Be₂⁷⁺ at a bond length of 1.5, lowest δu state: finding a lower bound with a short, complete proof

An electron moves around two fixed nuclei on the z axis: A, of charge 4, at z = −0.75, and B, of charge 4, at z = 0.75. Its distances are a from A and b from B. E is the lowest level with angular momentum 2 about the z axis that is odd in z. In atomic units, without the constant Coulomb energy between A and B,
  H = −∇²/2 + V, with V = −4/a − 4/b.
A large variational calculation gives a computed E, which guides the searches but is not used in the proofs. The task is to prove a lower bound without a basis set, and to find an upper bound.

Use the prolate spheroidal coordinates λ = 2(a + b)/3 and μ = 2(a − b)/3, and let p = λ² − μ², so that λ ≥ 1, −1 ≤ μ ≤ 1 and V = −32λ/(3p). The lowest state is unique and has no nodes beyond those that its symmetry forces, so it is χ times a function of λ and μ that is even in μ, where χ = (x + iy)²z. As ∇²χ = 0, ∇²(χf) = χΔf, where Δf = ∇²f + 2∇χ·∇f/χ. Then
  |∇λ|² = 16(λ² − 1)/(9p), |∇μ|² = 16(1 − μ²)/(9p), ∇λ·∇μ = 0, Δλ = 128λ/(9p) − 32/(9λp), Δμ = 32/(9μp) − 128μ/(9p).

The local energy of φ = χ exp(−S) is
  W = Hφ/φ = V + ΔS/2 − |∇S|²/2.
For any state ψ of this form, integration by parts gives ⟨ψ|H − W|ψ⟩ = ∫|∇ψ − ψ∇φ/φ|²/2 ≥ 0, so E ≥ inf W (Barta's inequality). Here S must be finite inside the region. It may have cusps, but no kink across a surface, which would add a delta function to W. To be checked by hand, the proof must be short, so allow at most 15 terms in the numerator of W minus a constant, as one fraction in λ and μ. Limits are for ε → 0⁺. Proved bounds are rounded outwards, the window comes from the printed bounds, and its percentage is rounded up.

A beam search adds simple terms to S one at a time, within that limit, with constants sized from the variational calculation. At each step it keeps up to three forms of S, judged by their gap to the computed E and the length of the numerator, and in all it tries about 55. The steps below retrace the start of the winning form, and show in hindsight that all but the last fall short of the final bound. Each new term is compared with others that are picked afterwards, from those that do clearly worse, or from the best few of those that are too long for the search.

Start with S = αλ, for which
  W = −16α/(9λp) − 8α²(λ² − 1)/(9p) + 32(2α − 3)λ/(9p).
A search over simple configurations finds a few that bound inf W from above.
  At λ = 1 + ε, μ = 1 (at B), εW tends to C₁ = 8α/3 − 16/3, which must not be negative.
  At λ = 1/ε + 1, μ = 0.5 (far away, on the side of B), W tends to W₁ = −8α²/9.
So inf W ≤ W₁ + C₁ = −8α²/9 + 8α/3 − 16/3 = −10/3 − 2(2α − 3)²/9. Whatever the coefficients, that is at most −3.3.

Some candidates for a term βf, with all the coefficients optimized (computed):
  f | terms in the numerator | best β | inf W
  λ² | 7 | no gain (meaning under about 1% of what is left to gain)
  μ²/(0.5 + μ²) | 21 | −0.24 | −3.18
  1/λ | 7 | −0.70 | −2.21
  μ² | 6 | −0.16 | −2.53
Another candidate within the limit, ln(λ), does better at this step. But the winning form has f = 1/λ, for which Δf = −32/(3λp), so that S = αλ + β/λ.
The winning form has one more term, μ², which raises inf W to about −1.97065 (computed). But no short proof is found beyond this step, so stop here.
This step's optimum has α ≈ 1.58 and β ≈ −0.704. To leave room to round the coefficients, aim for E ≥ −2.24.

Round the coefficients to fractions one at a time, optimizing the rest again. Repeat with larger denominators, and keep the shortest proof found. With S = 19λ/12 − 2/(3λ),
  p(V + 2.24) = 56λ²/25 − 32λ/3 − 56μ²/25
  pΔS/2 = 20/(27λ) + 304λ/27
  p|∇S|²/2 = 8(2/(3λ²) + 19/12)²(λ² − 1)/9
The variables separate, as p(W + 2.24) = F + G with
  F = 20/(27λ) + 16λ/27 + 56λ²/25 − 8(2/(3λ²) + 19/12)²(λ² − 1)/9
  G = −56μ²/25
Numerically, F is lowest near λ = 1.96, at 2.35, and G near μ = 1.00, at −2.24. As p > 0, it is enough to prove F ≥ 2.3 and G ≥ −2.3.
Clearing the denominators of F,
  N = 4050λ⁴(F − 2.3) = 1600 + 6000λ² + 3000λ³ − 7890λ⁴ + 2400λ⁵ + 47λ⁶
Put λ = 1 + v, with v ≥ 0. Then
  N = 5157 + 1722v − 7635v² − 3620v³ + 4815v⁴ + 2682v⁵ + 47v⁶
Rounding each coefficient down gives N ≥ Q, where
  Q = 5100 + 1700v − 7700v² − 3700v³ + 4800v⁴ + 2600v⁵ + 47v⁶
    Its terms come closest to cancelling near v = 0.98, so try simple squares, including some that are small there, and choose among them by linear programming:
    = 50(1 − v²)²(80 + 37v) + 75(1 − v)² + 1025 + 225v² + 800v⁴ + 750v⁵ + 47v⁶
Clearing the denominators of G,
  M = 50(2.3 + G) = 115 − 112μ²
Using the symmetry, take 0 ≤ μ ≤ 1. Then
  M = 115(1 − μ²) + 3μ²
In the final forms, every term is a product of squares and of factors that are nonnegative in the allowed ranges, so W ≥ −2.24 everywhere, and E ≥ −2.24.

For an upper bound, try ψ = χP exp(−S), with S = αλ and P a polynomial. With the parameters optimized (computed), a constant polynomial gives −1.968. Add up to three more terms, one at a time, for as long as each closes at least 5% of the gap to the computed E and leaves the working short.
For the first of them, seven candidates are tried. The best, and a few of those that do clearly worse, would give:
  μ⁴: −1.9692
  λ: −1.9681
  λ³: −1.9683
  μ²: −1.9694
  λ²μ²: −1.9690
Keep μ².
The other six are tried for the next term, and are listed in the same way:
  λ³: −1.9697
  λ²: −1.9698
  λμ²: −1.9694
Keep λ².
The other five are tried for the next term, and are listed in the same way:
  λ²μ²: −1.969795
  λμ²: −1.969787
  μ⁴: −1.969761
  λ: −1.969761
Keep λ²μ².

Take S = 12λ/7 and P = 154 + 20μ² + 7λ² + λ²μ². By the variational principle E ≤ ⟨WP² + |∇P|²/2⟩/⟨P²⟩, where ⟨X⟩ is the mean of X with weight |χ|² exp(−2S). Here
  W = V + ΔS/2 − |∇S|²/2 = −32(14/λ − 12 − 7λ + 12λ²)/(147p)
  P² = 23716 + 2156λ² + 6160μ² + 49λ⁴ + 588λ²μ² + 400μ⁴ + 14λ⁴μ² + 40λ²μ⁴ + λ⁴μ⁴
  |∇P|²/2 = −32(49λ² − 400μ² − 49λ⁴ − 26λ²μ² + 400μ⁴ − 15λ⁴μ² + 41λ²μ⁴)/(9p)
The volume element times |χ|² is proportional to λ²μ²(1 − μ²)²(λ² − 1)²(λ² − μ²), with μ from 0 to 1 and λ from 1 to ∞. Every integrand is then a polynomial times exp(−kλ), and the integrals Aₙ of λⁿ exp(−kλ) obey Aₙ = A₀ + nAₙ₋₁/k.
With the exact means, ⟨P²⟩ ≈ 53138 and ⟨WP² + |∇P|²/2⟩ ≈ −104670, which proves E ≤ −1.969.

Together, −2.24 ≤ E ≤ −1.969, a window of 0.271. The continuum for this symmetry starts at 0, so the state is bound, and the window is at most 14% of its binding energy.